N-representability conditions along a potential curve: starting from 4 electrons in 4 orbitals of the singlet [SiH3][Ga]

We compare three geometries.
A. The singlet GaH₃Si (SMILES [SiH3][Ga]). Bond lengths in Å: Si–Ga 2.61.
B. The singlet GaH₃Si, with its Si–Ga bond stretched from 2.61 to 3.00 Å.
C. The singlet GaH₃Si, with its Si–Ga bond stretched from 2.61 to 4.90 Å.

We keep 4 electrons in 4 localized RHF/def2-SVP orbitals, and freeze the other 44. Filled in the mean field: 1 = s(Ga), 2 = σ(Si–Ga). Empty: 3 = σ*(Si–Ga), 4 = p(Ga).

H = Σ h_pq E_pq + ½ Σ (pq|rs)(E_pq E_rs − δ_qr E_ps), where E_pq = a_p†a_q + b_p†b_q, and a and b annihilate up and down electrons. Our bounds are for this finite model, defined by these rounded integrals, with h_pq = h_qp, (pq|rs) = (qp|rs) = (rs|pq) and all others zero. All energies are in millihartree. H leaves out the nuclear repulsion and the frozen electrons' energy, which change with the geometry, so only the gaps can be compared between geometries. Each integral is given at A/B/C.
h11 = −1290/−1294/−1240, h22 = −1358/−1220/−903, h33 = −899/−919/−880, h44 = −1023/−995/−903, h12 = −130/−107/−22, h13 = 81/75/38, h23 = 48/45/43
(11|11) = 379/380/381, (11|22) = 243/228/159, (11|33) = 275/278/279, (11|44) = 322/324/327, (22|22) = 439/396/327, (22|33) = 335/307/215, (22|44) = 251/228/152, (33|33) = 303/293/258, (33|44) = 258/254/243, (44|44) = 321/319/317
(12|12) = 12/14/10, (13|13) = 40/45/53, (14|14) = 66/68/69, (23|23) = 68/70/70, (24|24) = 10/8/3, (34|34) = 15/15/14
(11|12) = 2/0/−5, (11|13) = 16/13/4, (11|23) = −55/−60/−71, (22|12) = 26/25/9, (22|13) = −53/−47/−21, (22|23) = 43/51/77, (33|12) = 14/14/4, (33|13) = −25/−22/−10, (33|23) = 6/1/−22, (44|12) = 14/10/−1, (44|13) = −11/−10/−3, (44|23) = −42/−46/−57
(12|13) = −20/−23/−23, (12|23) = −9/−6/1, (13|23) = −5/−5/−3, (14|24) = 11/7/1, (14|34) = −12/−10/−3, (24|34) = −11/−10/−7

We want one set of conditions that bounds the energy E of the lowest singlet well at all three geometries. Which are needed where? The variational 2-RDM (two-electron reduced density matrix) lower bound, or bootstrap, is a semidefinite program. Its unknowns are the one- and two-body moments (expectation values), and it minimizes ⟨H⟩ under conditions that the true state meets. The moments that it finds, the minimizer, need not be those of any state. They can be taken real, and averaged over spin rotations and the changes of orbitals' signs that leave H unchanged. We start with the sum rules ⟨N⟩ = 4, ⟨E_pq N⟩ = 4⟨E_pq⟩ and ⟨S²⟩ = 0, and with ⟨O†O⟩ ≥ 0 for every O that removes two electrons (the P condition), adds two (Q) or moves one (G). At each step we try further conditions, going on to larger ones, up to a limit, if none gains much. We shortlist them by their results, and from that list keep the cheapest that lowers the largest gap at least half as much as the best.

For orbital 1, say, α1 = a1†a1, β1 = b1†b1, α1′ = 1 − α1, n1 = E11, m1 = 2 − n1, and z1 projects on zero occupation. Numbers are computed in floating point unless they are called proved. Proved bounds are rounded outwards. Unproved energies and gains can be off by 1 in their last digit, as we round them so that they add up. Working uses the printed numbers, an expectation value given without working uses the unrounded moments, and a 0 may be a small number rounded.

The upper bounds come from trial states. Their main configurations are given as the number of electrons in each orbital, with their weights rounded down.
At A, the lowest singlet eigenvector is at −3545.987, with 2200 97.4%, 0202 1.5%, 2020 0.68%, 0220 0.16%, 1120 0.09%.
At B, the lowest singlet eigenvector is at −3386.839, with 2200 96.8%, 0202 1.4%, 2020 1.2%, 0220 0.24%, 1120 0.14%, 2110 0.02%.
At C, the lowest singlet eigenvector is at −2990.076, with 2200 90.6%, 2020 5.1%, 2110 2.5%, 0202 1.1%, 0220 0.33%, 1120 0.08%.

Step 1. P, Q and G leave gaps of 0.632, 0.820 and 1.195.

We look at A. We show a few of the moments, rounded, in units of 10⁻⁴. We mostly pick ones that differ a lot from the trial state's, or that a test below depends on.
moment | meaning | trial state | minimizer
m1m2 | holes in s(Ga) times holes in σ(Si–Ga) | 15 | 159
m1n3 | holes in s(Ga) times electrons in σ*(Si–Ga) | 94 | 200
m2n3 | holes in σ(Si–Ga) times electrons in σ*(Si–Ga) | 298 | 360
m2n4 | holes in σ(Si–Ga) times electrons in p(Ga) | 10 | 150
n3n4 | electrons in σ*(Si–Ga) times electrons in p(Ga) | 6 | 147
E31 | an electron from s(Ga) to σ*(Si–Ga) | −147 | −120
E32² | a pair from σ(Si–Ga) to σ*(Si–Ga) | −1658 | −1768
Against the trial state, the minimizer changes the terms of H that move no electrons by +1.27. Among the others, it saves most on moving a pair from σ(Si–Ga) to σ*(Si–Ga) (−0.75), then an electron from s(Ga) to σ*(Si–Ga) (−0.33), then a pair from s(Ga) to p(Ga) (−0.30).
With K = n3 + n4 electrons excited, ⟨K(K − 1)⟩/⟨K⟩ would be 1 for double excitations alone. It is 1.02 in the trial state and 1.50 in the minimizer, whose excitations come in larger bunches.

To find the numbered tests, we scan thousands of simple inequalities at the minimizer, and pick a few that it breaks, favouring short ones with a large estimated gain.

Erdahl's T2 condition is ⟨O†O + OO†⟩ ≥ 0 for any sum O of products of a creator followed by two annihilators. The three-body terms cancel.
(1) This tests the amplitude for moving an electron from s(Ga) to σ*(Si–Ga) with the T2 operators u = b1†a1a2, v = b1†a2a3 and w = b2†a1a3, writing (u,v) for ⟨u†v + vu†⟩.
(u,u) = ⟨α1β1′α2 + α1′β1α2′⟩ = ⟨β1′ − α1′β1′ + α1′α2′ − β1′α2′⟩ = 189 − 183 + 37 − 43 = 0
(v,v) = ⟨β1′α2α3 + β1α2′α3′⟩ = ⟨α2′ − β1′α2′ + β1′α3 − α2′α3⟩ = 93 − 43 + 50 − 90 = 10
(w,w) = ⟨α1β2′α3 + α1′β2α3′⟩ = ⟨α1′ − α1′β2′ − α1′α3 + β2′α3⟩ = 189 − 43 − 50 + 89 = 185
(u,v) = ⟨−a3†a1β1′ + a3†a1α2′⟩ = −7 + (−8) = −15
(u,w) = ⟨−a3†b1†b2a2⟩ = 3
(v,w) = ⟨−a2†b2†b1a1⟩ = −63
For O = 5u + 5v + w, (O,O) = 25(0) + 25(10) + 185 + 50(−15) + 10(3) + 10(−63) = −915, which is impossible. The trial state gives 131.

We look at B.
moment | meaning | trial state | minimizer
m1m2 | holes in s(Ga) times holes in σ(Si–Ga) | 25 | 261
m2n3 | holes in σ(Si–Ga) times electrons in σ*(Si–Ga) | 553 | 639
m2n4 | holes in σ(Si–Ga) times electrons in p(Ga) | 13 | 243
n3n4 | electrons in σ*(Si–Ga) times electrons in p(Ga) | 10 | 244
E32² | a pair from σ(Si–Ga) to σ*(Si–Ga) | −2262 | −2374
Against the trial state, the minimizer changes the terms of H that move no electrons by +1.52. Among the others, it saves most on moving a pair from σ(Si–Ga) to σ*(Si–Ga) (−0.78), then an electron from s(Ga) to σ*(Si–Ga) (−0.49), then a pair from s(Ga) to p(Ga) (−0.48).
⟨K(K − 1)⟩/⟨K⟩ is 1.65, against 1.02 in the trial state.

(2) This tests the amplitude for moving a pair from s(Ga) to σ*(Si–Ga) with the T2 operators u = b1†a1a2, v = b1†a2a3 and w = b3†a1a2.
(u,u) = ⟨α1β1′α2 + α1′β1α2′⟩ = ⟨β1′ − α1′β1′ + α1′α2′ − β1′α2′⟩ = 192 − 184 + 60 − 70 = −2, which is already impossible
(v,v) = ⟨β1′α2α3 + β1α2′α3′⟩ = ⟨α2′ − β1′α2′ + β1′α3 − α2′α3⟩ = 165 − 70 + 83 − 160 = 18
(w,w) = ⟨α1α2β3′ + α1′α2′β3⟩ = ⟨1 − α1′ − α2′ − β3 + α1′α2′ + α1′β3 + α2′β3⟩ = 10000 − 192 − 165 − 183 + 60 + 83 + 159 = 9762
(u,v) = ⟨−a3†a1β1′ + a3†a1α2′⟩ = −9 + (−15) = −24
(u,w) = ⟨−b3†b1 + b3†b1α1′ + b3†b1α2′⟩ = −(−68) + 9 + (−16) = 61
(v,w) = ⟨a3†b3†b1a1⟩ = −541
For O = 20u + 20v + w, (O,O) = 400(−2) + 400(18) + 9762 + 800(−24) + 40(61) + 40(−541) = −22238, which is impossible. The trial state gives 492.

We look at C.
moment | meaning | trial state | minimizer
m1m2 | holes in s(Ga) times holes in σ(Si–Ga) | 49 | 522
m1n4 | holes in s(Ga) times electrons in p(Ga) | 514 | 711
n3n4 | electrons in σ*(Si–Ga) times electrons in p(Ga) | 40 | 512
E31² | a pair from s(Ga) to σ*(Si–Ga) | −1097 | −1325
E41² | a pair from s(Ga) to p(Ga) | −2246 | −2437
Against the trial state, the minimizer changes the terms of H that move no electrons by +1.12. Among the others, it saves most on moving a pair from s(Ga) to p(Ga) (−1.32), then a pair from s(Ga) to σ*(Si–Ga) (−1.21).
⟨K(K − 1)⟩/⟨K⟩ is 1.43, against 0.89 in the trial state.

(3) This tests the amplitude for moving a pair from s(Ga) to σ*(Si–Ga) with the T2 operators u = b3†a1b4, v = b1†a1b4 and w = b1†a3b4.
(u,u) = ⟨α1β3′β4 + α1′β3β4′⟩ = ⟨β4 + α1′β3 − α1′β4 − β3β4⟩ = 182 + 153 − 178 − 128 = 29
(v,v) = ⟨α1β1′β4 + α1′β1β4′⟩ = ⟨α1′ − α1′β1′ − α1′β4 + β1′β4⟩ = 201 − 198 − 178 + 177 = 2
(w,w) = ⟨β1′α3β4 + β1α3′β4′⟩ = ⟨1 − β1′ − α3 − β4 + β1′α3 + β1′β4 + α3β4⟩ = 10000 − 201 − 687 − 182 + 153 + 177 + 128 = 9388
(u,v) = ⟨b3†b1α1′ − b3†b1β4⟩ = 6 − (−23) = 29
(u,w) = ⟨−a3†b3†b1a1⟩ = 662
(v,w) = ⟨−a3†a1 + a3†a1β1′ + a3†a1β4⟩ = −(−33) + 6 + (−17) = 22
For O = 17u − 13v − w, (O,O) = 289(29) + 169(2) + 9388 − 442(29) − 34(662) + 26(22) = −16647, which is impossible. The trial state gives 2716.

T1 is like T2, but for products of three annihilators. Braces limit O to some orbitals. Doublet or quartet limits O to that spin. We can ask that a few orbitals have a positive reduced density matrix, with only the electron numbers and spins that the other orbitals can complete. Its higher moments are new unknowns, shared with any other condition on those orbitals.
A condition's cost is its number of Lagrange multipliers: one for an equation or inequality, and r(r + 1)/2 for each spin block with r rows, which makes 424 for P, Q and G. Its gain is the rise in the bound when we add it and solve again.
To search for good orbitals for a type of condition, we estimate the gains of many choices at one geometry, solve with up to three of the most promising, and list the best at that geometry. Other candidates may just take the orbitals of a numbered test. In all we solve with 13 conditions, and list 6.
condition | cost | gain at A | gain at B | gain at C | largest gap
(1) alone | 1 | 0.281 | 0.433 | 0.399 | 0.796
quartet T2 on {1,3} | 3 | 0.024 | 0.036 | 0.001 | 1.194
T1 on {1,2} | 3 | 0.000 | 0.000 | 0.000 | 1.195
(3) for every choice of orbitals | 24 | 0.049 | 0.181 | 0.328 | 0.867
T1 on {1,2,3} | 37 | 0.364 | 0.518 | 0.816 | 0.379
density matrix of {1,2,3} | 78 | 0.611 | 0.794 | 1.158 | 0.037
We keep T1 on {1,2,3}, and the gaps become 0.268, 0.302 and 0.379.

Step 2. The largest gap is at C.
moment | meaning | trial state | minimizer
z1 | s(Ga) empty | 162 | 175
m2n4 | holes in σ(Si–Ga) times electrons in p(Ga) | 40 | 299
n3n4 | electrons in σ*(Si–Ga) times electrons in p(Ga) | 40 | 287
E41² | a pair from s(Ga) to p(Ga) | −2246 | −2346
E42² | a pair from σ(Si–Ga) to p(Ga) | −66 | 146
⟨K(K − 1)⟩/⟨K⟩ is 1.19, against 0.89 in the trial state.

(4) This tests the amplitude for moving a pair from σ(Si–Ga) to σ*(Si–Ga) with the T2 operators u = b3†a2a4, v = b4†a2a3 and w = b2†a3a4.
(u,u) = ⟨α2β3′α4 + α2′β3α4′⟩ = ⟨α4 + α2′β3 − α2′α4 − β3α4⟩ = 148 + 523 − 76 − 72 = 523
(v,v) = ⟨α2α3β4′ + α2′α3′β4⟩ = ⟨α3 − α2′α3 + α2′β4 − α3β4⟩ = 683 − 647 + 73 − 72 = 37
(w,w) = ⟨β2′α3α4 + β2α3′α4′⟩ = ⟨1 − β2′ − α3 − α4 + β2′α3 + β2′α4 + α3α4⟩ = 10000 − 651 − 683 − 148 + 523 + 73 + 72 = 9186
(u,v) = ⟨−a4†b4†b3a3⟩ = −45
(u,w) = ⟨−a3†b3†b2a2⟩ = 2183
(v,w) = ⟨a4†b4†b2a2⟩ = 73
For O = 4u + 3v − w, (O,O) = 16(523) + 9(37) + 9186 + 24(−45) − 8(2183) − 6(73) = −1095, which is impossible. The trial state gives 659. Mixing in 1095/1754 ≈ 62% of the trial state would repair it, so alone it can close at most that much of the gap.

(5) X = α1′ + α2′ − β1′ takes integer values, so X(X − 1) ≥ 0.
⟨½X(X − 1)⟩ = ⟨β1′ − α1′β1′ + α1′α2′ − β1′α2′⟩ = 179.5 − 175.2 + 71.8 − 76.8 = −0.7, which is impossible. The trial state gives 0.08.

Three sets in braces give the orbitals for each of O's three factors.
We solve with 18 conditions, and list 9.
condition | cost | gain at A | gain at B | gain at C | largest gap
(4) alone | 1 | 0.000 | 0.000 | 0.089 | 0.302
(5) for every choice of orbitals | 12 | 0.000 | 0.000 | 0.006 | 0.373
density matrix of {1,3} | 15 | 0.029 | 0.038 | 0.018 | 0.361
T1 on {4}{1,3}{1,3,4} | 22 | 0.068 | 0.082 | 0.049 | 0.330
T1 on {1,3,4} | 37 | 0.073 | 0.082 | 0.049 | 0.330
quartet T2 on {1,2,4} | 45 | 0.183 | 0.185 | 0.053 | 0.326
quartet T2 on {2,3,4} | 45 | 0.017 | 0.047 | 0.183 | 0.255
density matrix of {1,2,3} | 78 | 0.247 | 0.276 | 0.342 | 0.037
density matrix of {2,3,4} | 78 | 0.136 | 0.125 | 0.197 | 0.182
We keep the density matrix of {1,2,3}, and the gaps become 0.021, 0.026 and 0.037.

T2′ extends T2 by letting each of its two squares add its own single annihilators, on any of the same orbitals, to O.
The non-parallelity error, the largest gap less the smallest, has gone from 0.563 to 0.016. For comparison, P, Q and G would leave 0.025, 0.040 and 0.051 with all of T1 at a cost of 220, or 0.000, 0.000 and 0.001 with all of T2′ at a cost of 2928.

For the conditions that we kept, the Lagrange multipliers write H as a constant plus terms with nonnegative expectation values (a sum-of-squares certificate, too long to print). Rounding them and the trial states, checking in exact arithmetic and rounding the result outwards proves −3546.008 ≤ E(A) ≤ −3545.986, −3386.866 ≤ E(B) ≤ −3386.839 and −2990.114 ≤ E(C) ≤ −2990.076.
Evaluating the certificate in the trial state shows where the remaining gap at C is, rounded so as to add up: 0.002 in P, 0.001 in Q, 0.011 in G and 0.023 in the density matrix of {1,2,3}. The other condition has under 0.001.